Searching for the best lower bound from a fixed number of operators: 6 electrons in 5 orbitals of thioformaldehyde with the three bonds at C each 24° out of plane

Thioformaldehyde (CH₂S, SMILES C=S), with the three bonds at C each 24° out of plane. Its heavy atoms lie in the xy plane. Bond lengths in Å: C–S 1.61; C–H4 1.08. We keep 6 electrons in 5 localized RHF/6-31G* orbitals, and freeze the other 18. Filled in the mean field: 1 = σ(C–H4), 2 = π(C–S), 3 = pz(S). Empty: 4 = π*(C–S), 5 = σ*(C–H4).

Let a_p and b_p remove an up and a down electron from orbital p, and E_pq = a_p†a_q + b_p†b_q. Then H = Σ h_pq E_pq + ½ Σ (pq|rs) (E_pq E_rs − δ_qr E_ps) is defined by these rounded integrals, with h_pq = h_qp and (pq|rs) = (qp|rs) = (rs|pq). Any others are set to zero. That can drop small repulsion integrals, apart from their mean field, which we add to h. With that and the rounding, this H is only a model of the active space. Energies are in millihartree.
h11 = −2596, h22 = −2215, h33 = −2027, h44 = −2037, h55 = −1700, h12 = 39, h13 = −71, h14 = 38, h15 = −163, h23 = 3, h24 = −91, h25 = 1, h35 = −20, h45 = −51
(11|11) = 696, (11|22) = 355, (11|33) = 250, (11|44) = 384, (11|55) = 635, (22|22) = 408, (22|33) = 349, (22|44) = 411, (22|55) = 349, (33|33) = 470, (33|44) = 345, (33|55) = 248, (44|44) = 440, (44|55) = 377, (55|55) = 632
(12|12) = 18, (13|13) = 3, (14|14) = 24, (15|15) = 155, (23|23) = 15, (24|24) = 130, (25|25) = 15, (34|34) = 13, (35|35) = 4, (45|45) = 18
(11|12) = −10, (11|13) = −9, (11|14) = −21, (11|15) = 10, (11|23) = −2, (11|24) = 114, (11|25) = 28, (11|35) = 22, (11|45) = −2, (22|12) = 3, (22|13) = 8, (22|14) = 2, (22|15) = 58, (22|24) = 21, (22|25) = −10, (22|45) = −6, (33|12) = −5, (33|13) = 7, (33|14) = −4, (33|15) = 22, (33|24) = −75, (33|25) = −13, (33|35) = −15, (44|12) = 8, (44|13) = 5, (44|14) = 4, (44|15) = 79, (44|24) = 45, (44|25) = −8, (44|45) = −7, (55|12) = −12, (55|13) = −8, (55|14) = −19, (55|15) = −16, (55|23) = −2, (55|24) = 109, (55|25) = 24, (55|35) = 24, (55|45) = −6
(12|14) = 20, (12|15) = 21, (12|23) = 2, (12|24) = 12, (12|25) = 8, (12|45) = 12, (13|15) = 9, (13|25) = −3, (14|15) = 11, (14|24) = 9, (14|25) = 10, (14|45) = 16, (15|24) = 44, (15|25) = −11, (15|35) = −5, (15|45) = −8, (23|34) = −13, (23|45) = 2, (24|25) = 7, (24|35) = 13, (24|45) = −5, (25|45) = 13

E₀ is the lowest energy of this finite-basis H for 6 electrons with total spin 0. ⟨H⟩ is linear in the moments γ_pq = ⟨E_pq⟩ and Γ(pq|rs) = ⟨E_pq E_rs⟩ − δ_qr γ_ps, the spin-free one- and two-electron reduced density matrices (RDMs). As H is real, we can take the state to be real, with γ_pq = γ_qp and Γ(pq|rs) = Γ(rs|pq) = Γ(qp|sr). Minimizing ⟨H⟩ over all values of the moments that meet a chosen set of necessary conditions is a semidefinite program, and gives a lower bound (the variational 2-RDM method, or bootstrap).

Our operators are the excitations E_pq, the triplet excitations M_pq = √6 b_p†a_q, the singlet pairs S_pq = b_q a_p + b_p a_q, the triplet pairs T_pq = √6 a_q a_p, the hole pairs S† and T†, and c_p = √2 a_p and c†. The square roots only clear fractions. Averaging a state over all directions of its spin leaves γ and Γ unchanged, so we always do so, for trial states too. Then γ and Γ determine the averages of our operators' products. Normal ordering gives
⟨E_pq†E_rs⟩ = δ_pr γ_qs + Γ(qp|rs)

The N-representability conditions that we impose are:
- Sum rules, two for the number of electrons and one for the total spin: Σ γ_pp = 6, Σ_r Γ(pq|rr) = 5γ_pq and Σ_r Γ(pr|rq) = −γ_pq.
- Box bounds: 0 ≤ γ_pp ≤ 2, 0 ≤ Γ(pp|qq) ≤ 4, and any other γ is within ±1 and Γ within ±2.
- ⟨A†A⟩ ≥ 0 for each single operator A above.
- The square O†O has ⟨O†O⟩ ≥ 0 for every real combination O of the operators in a chosen basis, so that their moment matrix ⟨A†B⟩ is positive semidefinite. It has a block for each type of operator, and the constant 1 counts as type E. Complete blocks give the P (S, T), Q (S†, T†) and G (E, M) conditions.

This H is small enough to diagonalize, so we do that first. To make a trial state, we take the main kets of the exact lowest state, and optimize and round their amplitudes. This trial state, which we don't normalize, gives an upper bound. In its kets, pq creates the singlet pair a_p†b_q† + a_q†b_p†, and pp creates a_p†b_p†.
ψ = 100|11 22 33⟩ − 26|11 33 44⟩ − 9|22 33 55⟩ − 3|11 33 45⟩ + 3|12 33 44⟩ − 2|11 22 44⟩ + 2|12 33 45⟩ − 2|22 33 44⟩ + 2|33 44 55⟩ − |11 24 35⟩ − |14 22 33⟩ − |15 24 33⟩ − |22 33 45⟩
Its energy is U ≈ −8411.073, and its correlation energy, counted from its first ket, is 53. The orbitals hold 1.98, 1.87, 2.00, 0.14 and 0.02 electrons, each rounded separately. By the gap we mean U minus the lower bound, and by a gain or loss a rise or fall of the lower bound. We also solve with complete blocks beforehand, and use that bound and E₀ to judge our progress and decide when to stop.

We start with these operators in the basis:
Complete blocks: S, S†, T, T†
The bound is then −8450.6.

We may add 13 operators, and want the smallest gap. We first choose them greedily. At each step we look for single operators or small groups that would rule out the current minimizer, and shortlist them, mainly by cheap estimates that use ψ. We try each candidate by solving again, and keep the one that raises the bound most per operator. Those that we show or work through are picked afterwards: the winner, and a sample that favours large gains and violations. Choices are made before rounding, and ties or very near ties are broken arbitrarily. Gains, losses and computed bounds follow from the rounded gaps, so a very small gain or loss shows as zero. Moments, matrix entries, weights and other diagnostics are each rounded from unrounded values, so they can disagree in the last digits, or show as zero when small. Numbers are computed in floating point unless they are called proved. Proved bounds are rounded outwards, and the windows between them come from the printed numbers, as do percentages. By the minimizer we mean the optimal moments, taken near their analytic centre if they aren't unique.

The dual solution is a certificate: it writes ⟨H⟩ as the bound plus nonnegative terms, such as weighted squares. A term's slack is its value in ψ, so the slacks add up to the gap and show where the bound, or ψ, falls short. In a tight certificate, an operator's square can therefore have a large weight only if the operator nearly annihilates ψ. A certificate's split into squares isn't unique, so squares that we quote in different places can come from different splits. If a square averages to −v at the minimizer, forcing it up to zero should raise the bound by about kv²/2, where k is its stiffness. A new operator often gains more than that, since it allows other squares too. One extra solve gives the stiffness of every square: 1/k = gᵀ(∇²Φ)⁻¹g, where g is the gradient of that average with respect to the independent moments, and Φ = −μ Σ log det is the interior-point solver's barrier, summed over the blocks and scalar inequalities, at the central path's point with μ = gap/200.

Step 1. The gap is 39.5. We try 22 candidates, and show 9.
Slack in each block or other part of the certificate, leaving out any that rounds to zero: single operators 0.2, S 6.4, S† 10.4, T† 22.5.
Terms with most slack, taking at most one from each block: the square of T12† − 0.3 T23† − 0.18 T45† + 0.08 T15† + … with weight 94 has 15; the square of S11† − 0.83 S12† − 0.41 S15† − 0.4 S14† + … with weight 70 has 5; the square of S55 − 0.23 S15 + 0.17 S11 − 0.13 S45 + … with weight 87 has 3.1.
add | lowest eigenvector of the enlarged matrix | eigenvalue −v | eigenvector's square in ψ | k | kv²/2 | gain
E15, E24, E42 | 0.8 E15 + 0.5 E24 + 0.4 E42 | −0.25 | 0.088 | 590 | 18 | 20.4
E15, E42 | E15 + 0.3 E42 | −0.15 | 0.15 | 850 | 10 | 12.5
E15, E42, E51 | 0.9 E15 + 0.3 E42 + 0.2 E51 | −0.20 | 0.14 | 750 | 15 | 23.0
E24, E51 | E24 + 0.3 E51 | −0.071 | 0.26 | 350 | 0.9 | 0.9
M11, M21, M31 | 0.8 M11 − 0.6 M31 − 0.1 M21 | −0.016 | 0.0038 | 210 | <0.1 | 0.3
M11, M31 | 0.8 M11 − 0.6 M31 | −0.011 | 0.0074 | 190 | <0.1 | 0.2
M14, M34, M52 | 0.8 M34 + 0.6 M14 − 0.1 M52 | −0.010 | 0.056 | 270 | <0.1 | 0.1
M15, M35, M51 | 0.7 M15 − 0.7 M35 − 0.1 M51 | −0.016 | 0.027 | 550 | 0.1 | 0.4
M35, M55 | 0.8 M55 − 0.7 M35 | −0.011 | 0.0082 | 470 | <0.1 | 0.1
We keep E15, E42 and E51. To see why E15 and E51 go together, note that E15|22 33 55⟩ = E51|11 22 33⟩. These kets have amplitudes −9 and 100 in ψ, so they cancel in E15 + 0.09 E51. Its square averages to 0.0032 in ψ, against 0.019 for E15 alone. The new certificate has E51 in the square of E15 + 0.12 E51 + 0.1 E42, with weight 314, and its cross terms with E51 supply 73 of the coefficient 155 of Γ(15|15) in ⟨H⟩.

Step 2. The gap is 16.52. We try 29 candidates, and show 7.
Slack by part: single operators 0.3, E 2.6, S 3.2, S† 3.8, T† 6.6.
Terms with most slack: the square of T14† + 0.98 T34† − 0.57 T24† − 0.56 T25† + … with weight 24 has 4.9; the square of E15 + 0.12 E51 + 0.1 E42 with weight 314 has 2.6; the square of S25 + 0.59 S45 + 0.37 S14 − 0.21 S55 + … with weight 64 has 2.2.
(a) The minimizer has Γ(15|42) = −0.11 (0.03 in ψ; coefficient 88 in ⟨H⟩, counting every term with this moment), γ22 = 1.84, γ44 = 0.17, γ55 = 0.04, Γ(15|24) = −0.16, Γ(15|51) = 0.00, Γ(24|24) = −0.53 and Γ(24|42) = −0.02. For O = E15 + E24 + 0.3 E42,
⟨O†O⟩ = [γ55 + Γ(15|51)] + [γ44 + Γ(24|42)] + 0.09[γ22 + Γ(24|42)] + 2Γ(15|42) + 0.6Γ(15|24) + 0.6Γ(24|24) = 0.04 + 0.15 + 0.16 − 0.22 − 0.10 − 0.32 = −0.29, against 0.037 in ψ.
Adding E24 would give the enlarged matrix the lowest eigenvalue −0.17, whose eigenvector's square has stiffness 470, which suggests a gain of 6.8. It gains 5.98.
(b) The minimizer has Γ(14|41) = −0.17 (−0.13 in ψ; coefficient 24 in ⟨H⟩) and Γ(14|45) = 0.030 (0.000 in ψ; coefficient 32 in ⟨H⟩). For A = E14, B = E15, C = E54 and D = E44,
⟨A†A⟩ = γ44 + Γ(14|41) = 0.0025
⟨A†B⟩ = γ45 + Γ(14|51) = −0.0058, ⟨B†B⟩ = γ55 + Γ(15|51) = 0.041
⟨A†C⟩ = Γ(14|45) = 0.030, ⟨B†C⟩ = Γ(15|45) = 0.010, ⟨C†C⟩ = γ44 + Γ(45|54) = 0.18
⟨A†D⟩ = Γ(14|44) = −0.003, ⟨B†D⟩ = Γ(15|44) = −0.071, ⟨C†D⟩ = Γ(44|45) = 0.01, ⟨D†D⟩ = γ44 + Γ(44|44) = 0.33
So O = A + 0.3B − 0.2C + 0.1D has ⟨O†O⟩ = −0.0053, against 0.015 in ψ.
Adding E14, E44 and E54 would give eigenvalue −0.027 and stiffness 1900, so we expect 0.69. They gain 1.61, and separately they gain 0.43, 1.18 and 0.05.
Gains from other candidates: E14 → 0.43; E14, E35 and E54 → 1.24; E25 → 0.13; E44 → 1.18; M31 and M35 → 0.32.
We keep E24, which moves an electron from π*(C–S) to π(C–S). Note that E24|11 33 44⟩ = E42|11 22 33⟩. These kets have amplitudes −26 and 100 in ψ, so they cancel in E24 + 0.26 E42. Its square averages to 0.0073 in ψ, against 0.13 for E24 alone. The new certificate has E24 in the square of E24 + 0.32 E15 + 0.29 E42 + 0.09 E51, with weight 85, and its cross terms with E24 supply 48 of the coefficient 130 of Γ(24|24) in ⟨H⟩.

Step 3. The gap is 10.54. We try 27 candidates, and show 8.
Terms with most slack: the square of T34† − 0.42 T23† − 0.33 T12† − 0.2 T25† + … with weight 52 has 1.7; the square of S25 + 0.56 S45 + 0.15 S14 − 0.14 S24 + … with weight 72 has 1.3; the square of S12† + 0.77 S14† + 0.41 S15† + 0.34 S24† + … with weight 66 has 1.1.
(a) The minimizer has Γ(24|35) = −0.15 (−0.04 in ψ; coefficient 26 in ⟨H⟩), Γ(24|53) = −0.020 (0.010 in ψ; coefficient 26 in ⟨H⟩), γ22 = 1.86, γ44 = 0.16, γ55 = 0.04, Γ(24|24) = −0.49, Γ(24|42) = −0.018 and Γ(35|53) = −0.02. For O = E24 + E35 + 0.3 E42,
⟨O†O⟩ = [γ44 + Γ(24|42)] + [γ55 + Γ(35|53)] + 0.09[γ22 + Γ(24|42)] + 2Γ(24|53) + 0.6Γ(24|24) + 0.6Γ(24|35) = 0.142 + 0.020 + 0.166 − 0.040 − 0.294 − 0.090 = −0.096, against 0.008 in ψ.
Adding E35 would give eigenvalue −0.056 and stiffness 920, so we expect 1.4. It gains 2.01.
(b) The minimizer has Γ(24|42) = −0.018 (−0.003 in ψ; coefficient 130 in ⟨H⟩) and Γ(24|24) = −0.493 (−0.483 in ψ; coefficient 130 in ⟨H⟩). For A = E24, B = E42, C = E51 and D = E41,
⟨A†A⟩ = γ44 + Γ(24|42) = 0.1381
⟨A†B⟩ = Γ(24|24) = −0.4934, ⟨B†B⟩ = γ22 + Γ(24|42) = 1.845
⟨A†C⟩ = Γ(15|24) = −0.121, ⟨B†C⟩ = Γ(15|42) = 0.044, ⟨C†C⟩ = γ11 + Γ(15|51) = 1.96
⟨A†D⟩ = Γ(14|24) = −0.076, ⟨B†D⟩ = γ12 + Γ(14|42) = −0.01, ⟨C†D⟩ = Γ(14|51) = −0.01, ⟨D†D⟩ = γ11 + Γ(14|41) = 1.83
So O = A + 0.27B + 0.06C + 0.04D has ⟨O†O⟩ = −0.0033, against 0.0049 in ψ.
Adding E41 would give eigenvalue −0.0038 and stiffness 37000, so we expect 0.27. It gains 0.46.
Gains from other candidates: E32 → 0.10; E34 → 0.04; E44 → 1.74; E53 → 0.72; E55 → 0.68; M15, M21 and M22 → 0.35.
We keep E35, which moves an electron from σ*(C–H4) to pz(S). Since E35 puts an electron into the nearly full pz(S), it nearly annihilates ψ, and its square averages to only 0.0007 there. The new certificate has E35 in the square of E24 + 0.53 E15 + 0.33 E35 + 0.31 E42 + …, with weight 87, and its cross terms with E35 supply 17 of the coefficient 26 of Γ(24|35) in ⟨H⟩.

In tables, O combines the new operators, and perhaps some already in the basis, so that its square has a negative average at the minimizer.

Steps 4 to 11, showing only what we keep:
step | gap | add | O | ⟨O†O⟩ | in ψ | gain
4 | 8.53 | E44 | E15 + 0.3 E44 + 0.1 E51 | −0.022 | 0.027 | 1.51
5 | 7.02 | E25 | E25 − 0.7 E15 − 0.1 E51 | −0.013 | 0.0036 | 0.48
6 | 6.54 | E53 | E24 − 0.5 E15 + 0.23 E42 + 0.04 E53 | −0.0033 | 0.0049 | 0.25
7 | 6.29 | E41 | E24 + 0.7 E15 + 0.3 E42 + 0.12 E51 + 0.05 E41 | −0.0031 | 0.0054 | 0.23
8 | 6.06 | E11 | E24 − 0.5 E15 + 0.23 E42 − 0.04 E11 + 0.03 E53 | −0.0036 | 0.010 | 0.25
9 | 5.81 | E52 | E25 + 0.3 E24 + 0.1 E42 + 0.05 E41 + 0.03 E52 | −0.0011 | 0.0040 | 0.20
10 | 5.61 | E34 | E15 + 0.6 E34 + 0.1 E51 + 0.06 E42 | −0.010 | 0.0018 | 0.13
11 | 5.48 | E14 | E25 + 0.8 E14 + 0.07 E41 + 0.05 E42 + 0.05 E52 | −0.0049 | 0.0085 | 0.11

With 13 operators added, the bound is −8416.44 and the gap is 5.37.

Later choices can make earlier ones redundant, so we next try swaps. We take out each of the added operators in turn, try up to 20 likely others in its place, and list the best of them. For up to seven rounds we make the best swap, unless it gains very little. After the first round, a table may show only the best swap and a random sample of the others.

Swap 1. The gap is 5.37.
take out | gap without it | put in | gap then
E11 | 5.55 | E33 | 5.38
E14 | 5.48 | E22 | 5.37
E15 | 18.88 | E33 | 18.24
E24 | 13.21 | E22 | 12.93
E25 | 5.50 | E33 | 5.31
E34 | 5.52 | E33 | 5.33
E35 | 6.59 | E33 | 6.25
E41 | 5.77 | E33 | 5.63
E42 | 27.46 | E12 | 27.20
E44 | 7.24 | E22 | 6.06
E51 | 15.02 | E54 | 14.89
E52 | 5.62 | E33 | 5.52
E53 | 5.63 | E33 | 5.47
We swap E25 for E33.

Swap 2. The gap is 5.31.
Terms with most slack: the square of S25 + 0.66 S45 − 0.25 S15 + 0.23 S14 + … with weight 60 has 1.3; the square of S12† + 0.64 S14† + 0.37 S15† − 0.24 S11† + … with weight 69 has 0.9.
take out | gap without it | put in | gap then
E24 | 13.51 | E25 | 13.01
E34 | 5.42 | E55 | 5.12
E35 | 6.35 | E55 | 5.87
E42 | 29.12 | E25 | 27.26
E52 | 5.71 | E25 | 5.52
We swap E34 for E55.

Swap 3. The gap is 5.12.
take out | gap without it | put in | gap then
E11 | 5.53 | 1 | 5.24
E14 | 5.43 | E25 | 5.14
E15 | 18.55 | E25 | 18.19
E24 | 13.45 | 1 | 12.89
E33 | 5.57 | E22 | 5.19
E35 | 5.90 | E25 | 5.77
E41 | 5.68 | E25 | 5.32
E42 | 29.06 | E25 | 27.20
E44 | 6.39 | E22 | 5.20
E51 | 14.84 | E25 | 14.70
E52 | 5.66 | E25 | 5.35
E53 | 5.33 | E25 | 5.12
E55 | 5.42 | 1 | 5.26
These swaps would gain very little, if anything, so we stop.

A greedy search favours the blocks that it has already opened. So for each block that lacks more than 5 operators at the start, we also try filling it first, and using the others only once it stops gaining. In both stages we undo any last steps that gain little per operator. These are the operators picked, with the gap after each:
Block E first: we end with the same operators as the greedy search.
Block M first: we find no operator or small group in it that is worth adding.
We also try a beam search, with a tighter shortlist. It extends each basis by only its most promising candidates, and keeps the best four such bases of each size, counting those with equal gaps as one. It picks these, with the gap after each: E15, E24, E42 and E51 → 10.54; E35 → 8.53; E44 → 7.02; E41 → 6.57; E53 → 6.29; E52 → 6.07; E22 → 5.83; E25 → 5.63; the constant → 5.35; E33 → 5.02.

We can also work downwards, by completing blocks and then repeatedly dropping the new operators that the certificate needs least, until few enough are left:
blocks completed | new operators | gap with them all | left after pruning | gap
E | 26 | 4.08 | 1, E11, E14, E15, E22, E24, E25, E41, E42, E44, E51, E52, E55 | 6.40
all | 61 | 2.603 | 1, E11, E15, E22, E24, E25, E41, E42, E44, E51, E52, E53, E55 | 5.77
We also try completing block M, but even that doesn't beat the greedy choice, so we don't prune it.

The best choice that we kept is the constant, E15, E22, E24, E25, E33, E35, E41, E42, E44, E51, E52 and E53, with a gap of 5.02 against the greedy 5.37. It has 10 operators in common with the greedy choice.

Completing every block, which gives all of P, Q and G, would leave a gap of 2.603. Adding the T1 and T2 conditions as well, ⟨O†O + OO†⟩ ≥ 0 for every cubic O, would leave 0.907.

The sum-of-squares certificate for the conditions that we chose, rounded to rational numbers and verified in exact arithmetic, proves E₀ ≥ −8416.09. These are some of its main squares:
weight | operator | slack
383 | E15 + 0.14 E44 − 0.12 E25 − 0.32 + … | 0.6
159 | E24 − 0.45 E33 − 0.35 E22 + 1.57 + … | 0.4
110 | S11† − 0.12 S14† + 0.1 S55† + 0.09 S25† + … | 0.3
74 | S55 − 0.24 S15 + 0.1 S11 + 0.08 S24 + … | 0.3
16 | E25 − 0.58 E22 − 0.58 E44 + 2.04 + … | 0.1
9.3 | S44 − 0.86 S25 + 0.41 S24 + 0.25 S22 + … | 0.1
Since E15 takes an electron from the nearly empty σ*(C–H4), it nearly annihilates ψ, and its square averages to only 0.019 there.

With the trial state, we have proved −8416.09 ≤ E₀ ≤ −8411.07, a window of 5.02, or 9.5% of ψ's correlation energy. Our earlier diagonalization gave E₀ ≈ −8411.97, so the lower bound is off by 4.12 and the upper by 0.90.